Ground state of a quantum tree with seven Dirichlet ends

The wires are AB, BC, BD, DE, EF, FG, GH, HI, HJ, JK, JL, CO, CO, DO, EO, FO, GO, JO of length 1. On each, the Hamiltonian is −d²/dx². At an end marked O, ψ = 0. At the vertices A to L, ψ is continuous and its outgoing slopes add up to zero. Bound the lowest level λ₁.

Bounds are rounded outwards (lower ones down, upper ones up), and the tabulated energies are rounded up. Gaps come from the printed bounds.

The total length is 18, and cutting AB, HI, JK or JL would isolate a part from O, so rearrangement onto an interval with one free end gives λ₁ ≥ π²/1296 ≥ 0.00761.

The torsion function w solves −w″ = 1. Its vertex values, named after the vertices, obey Σ(own − neighbour's)/ℓ = Σℓ/2, summed over a vertex's wires, of lengths ℓ:

2A − 2B = 1
−2A + 6B − 2C − 2D = 3
−2B + 6C = 3
−2B + 6D − 2E = 3
−2D + 6E − 2F = 3
−2E + 6F − 2G = 3
−2F + 6G − 2H = 3
−2G + 6H − 2I − 2J = 3
−2H + 2I = 1
−H + 4J − K − L = 2
−2J + 2K = 1
−2J + 2L = 1

So (A, B, C, D, E, F, G, H, I, J, K, L) = (1518, 1281, 664, 950, 858, 913, 1170, 1886, 2123, 1654, 1891, 1891)/474.

wire | ℓ | w, with x from the first end | maximum | ∫w | ∫w²
AB | 1 | 253/79 − x²/2 | 3.203 at A | 3.036 | 9.24
BC | 1 | 427/158 − 190x/237 − x²/2 | 2.703 at B | 2.135 | 4.70
BD | 1 | 427/158 − 47x/237 − x²/2 | 2.703 at B | 2.437 | 5.98
DE | 1 | 475/237 + 145x/474 − x²/2 | 2.051 at x = 145/474 | 1.991 | 3.97
EF | 1 | 143/79 + 146x/237 − x²/2 | 2.000 at x = 146/237 | 1.951 | 3.81
FG | 1 | 913/474 + 247x/237 − x²/2 | 2.468 at G | 2.281 | 5.23
GH | 1 | 195/79 + 953x/474 − x²/2 | 3.979 at H | 3.307 | 11.13
HI | 1 | 943/237 + x − x²/2 | 4.479 at I | 4.312 | 18.62
HJ | 1 | 943/237 + 5x/474 − x²/2 | 3.979 at x = 5/474 | 3.818 | 14.59
JK | 1 | 827/237 + x − x²/2 | 3.989 at K | 3.823 | 14.64
JL | 1 | 827/237 + x − x²/2 | 3.989 at L | 3.823 | 14.64
CO | 1 | 332/237 − 427x/474 − x²/2 | 1.401 at C | 0.784 | 0.78
CO | 1 | 332/237 − 427x/474 − x²/2 | 1.401 at C | 0.784 | 0.78
DO | 1 | 475/237 − 713x/474 − x²/2 | 2.004 at D | 1.085 | 1.51
EO | 1 | 143/79 − 207x/158 − x²/2 | 1.810 at E | 0.988 | 1.25
FO | 1 | 913/474 − 338x/237 − x²/2 | 1.926 at F | 1.046 | 1.41
GO | 1 | 195/79 − 311x/158 − x²/2 | 2.468 at G | 1.318 | 2.24
JO | 1 | 827/237 − 1417x/474 − x²/2 | 3.489 at J | 1.828 | 4.36

For a positive function, the least value of −w″/w is a lower bound (Barta), so λ₁ ≥ 1/max w ≥ 0.2232. As a trial state, w gives λ₁ ≤ ∫w/∫w² ≈ 40.75/118.9, at most 0.3428.

Grounding one more vertex (ψ = 0 there) gives a lowest level of at most λ₂. The new torsion function peaks at 4.456 for A, 4.435 for B, 4.465 for C, 4.394 for D, 77/18 for E, 55/14 for F, 19/6 for G, 3.146 for H, 3.173 for I, 3.172 for J, 3.444 for K and 3.444 for L. With H grounded it has A = 667/212, B = 561/212, C = 293/212, D = 405/212, E = 84/53, F = 285/212, G = 201/212, I = 1/2, J = 3/2, K = 2, L = 2 and peaks at A, so Barta gives λ₂ ≥ 0.317.

With more digits, the energy of w is 40.74578/118.8677 ≈ 0.342783, and its variance is 18/118.8677 − 0.342783² ≈ 0.033929. Temple's inequality needs λ₂ above that energy, so 0.317 is of no use with w. Each further step solves −v″ = w and replaces w by v. The table gives its energy and variance, and Temple's bound both with λ₂ ≥ 0.317 and with λ₂ ≥ 0.481, which an exact count of levels proves.

step | upper | variance | lower, with 0.317 | with 0.481 | smaller gap/upper | time so far
1 | 0.34279 | 0.033929 | no bound | 0.0973 | 72% | <1 ms
2 | 0.31131 | 0.00327 | no bound | 0.2920 | 6.2% | 3 ms
3 | 0.301292 | 0.001149 | 0.2281 | 0.2948 | 2.2% | 6 ms
4 | 0.29747 | 0.000436 | 0.2751 | 0.2950 | 0.83% | 10 ms

With the bound on λ₂ at 1.62 times the last energy, this converges slowly. On a wire of length ℓ, a solution of energy k² is fixed by its end values, which allows an exact count. The number of levels below k² is Σ⌊kℓ/π⌋ plus the number of negative Gaussian pivots of the vertex matrix with diagonal Σ cot kℓ and off-diagonals −1/sin kℓ.

Here every kℓ is below π, so only the pivots count.

k | pivots, A to L | count
0.5432 | 1.66, 2.71, 3.59, 3.05, 3.74, 3.97, 4.03, 4.04, 0.729, 4.52, 0.828, 0.00044 | 0
0.5433 | 1.66, 2.71, 3.59, 3.05, 3.74, 3.97, 4.02, 4.04, 0.729, 4.52, 0.828, −0.00051 | 1

The count alone gives 0.29506 ≤ λ₁ ≤ 0.29518.